A one-dimensional cluster ABC with contact forces

The real line holds one particle A of mass 2, one particle B of mass 2 and one particle C of mass 5. H = Σpᵢ²/2mᵢ + Σgᵢⱼδ(xᵢ − xⱼ) over three pairs (ħ = 1), where g(AB) = −1, g(AC) = −2 and g(BC) = −1. Is ABC stable, and where is the bottom E of its spectrum?

Decimal bounds, including those on the margin of stability, are rounded outwards (lower ones down, upper ones up). Percentages come from the printed bounds.

A pair of reduced mass μ has the cusp exp(−κ|x|), with κ = −μg: κ(AB) = 1 × 1 = 1, κ(AC) = 2 × 10/7 = 20/7 and κ(BC) = 1 × 10/7 = 10/7. So AB is bound at −½ × 1 × 1 = −1/2, AC is bound at −½ × 20/7 × 2 = −20/7 and BC is bound at −½ × 10/7 × 1 = −5/7.

Hall–Post: the internal kinetic energy is the sum of the pairs' relative ones with weights (mᵢ + mⱼ)/9, and each weight divides that pair's energy. That gives E ≥ −(1/2)/(4/9) − (20/7)/(7/9) − (5/7)/(7/9) = −2241/392 ≥ −5.7169.

Barta: E is at least the least Hψ/ψ of any positive ψ. The product ψ of the three cusps cancels every δ, and decays in each gap at the rate a = Σκ of the pairs spanning it. With vᵢ = −∂ᵢ ln ψ/mᵢ, the three orderings up to reflection have
ordering | a | v | Hψ/ψ = −Σ½mv² | probability
ABC | 27/7, 30/7 | −27/14, −3/14, 6/7 | −729/196 − 9/196 − 90/49 = −549/98 | 17/74
ACB | 27/7, 17/7 | −27/14, 2/7, 17/14 | −729/196 − 10/49 − 289/196 = −529/98 | 15/37
BAC | 17/7, 30/7 | −17/14, −13/14, 6/7 | −289/196 − 169/196 − 90/49 = −409/98 | 27/74
The least value, in ABC, proves E ≥ −549/98 ≥ −5.6021. The probabilities go as 1/Πa, and averaging gives E ≤ −2589/518 ≤ −4.9980.

The v need not be a gradient. Squaring ∂ᵢ + mᵢvᵢ proves E ≥ −max Σ½mv² whenever the separation speeds of two neighbours, before and after their exchange, add up to at least −2g: 2 for AB, 4 for AC and 2 for BC. The optimum rounds to this, with v reversed and negated in mirror images.
ordering | v | Σ½mv²
ABC | −1.82, −0.22, 0.82 | 5.0418
ACB | −1.84, 0.25, 1.21 | 5.00595
BAC | −1.37, −0.97, 0.94 | 5.0268
In ACB, for instance, AC has 2.09 + 1.91 = 4 with CAB and CB has 0.96 + 1.04 = 2 with ABC. Hence E ≥ −5.0418.

For an upper bound, let the rate in a gap depend freely on the two groups that it separates: a = 3.7 for A–BC, 2.5 for B–AC and 4.4 for C–AB.
ordering | probability | v | Σ½mv² | contacts Σga
ABC | 0.2358 | −1.85, −0.35, 0.88 | 5.481 | −3.7 − 4.4 = −8.1
ACB | 0.4151 | −1.85, 0.24, 1.25 | 5.129 | −7.4 − 2.5 = −9.9
BAC | 0.3491 | −1.25, −0.95, 0.88 | 4.401 | −2.5 − 8.8 = −11.3
The unrounded entries give E ≤ −5.0062, and sums of 3, 8 and 24 such functions give −5.0095, −5.0116 and −5.0121 (0.32 s).

Against E ≤ −5.0121, relative gaps are 14% for Hall–Post, 12% for Barta and 0.19% for the unrounded v, whose bound is −5.0218 (5 ms). Uncertified, the optimum's multipliers (and the trial state) give probability 0.420 (0.415) to ACB, 0.330 (0.344) to BAC and 0.250 (0.241) to ABC, while ⟨δ⟩ is 1.82 (1.79) for AB, 3.10 (3.09) for AC and 2.04 (2.06) for BC.

Thresholds are −20/7 for B + AC, −5/7 for A + BC and −1/2 for C + AB. So ABC is stable, by at least 2.1549 and at most 2.1647, against B + AC.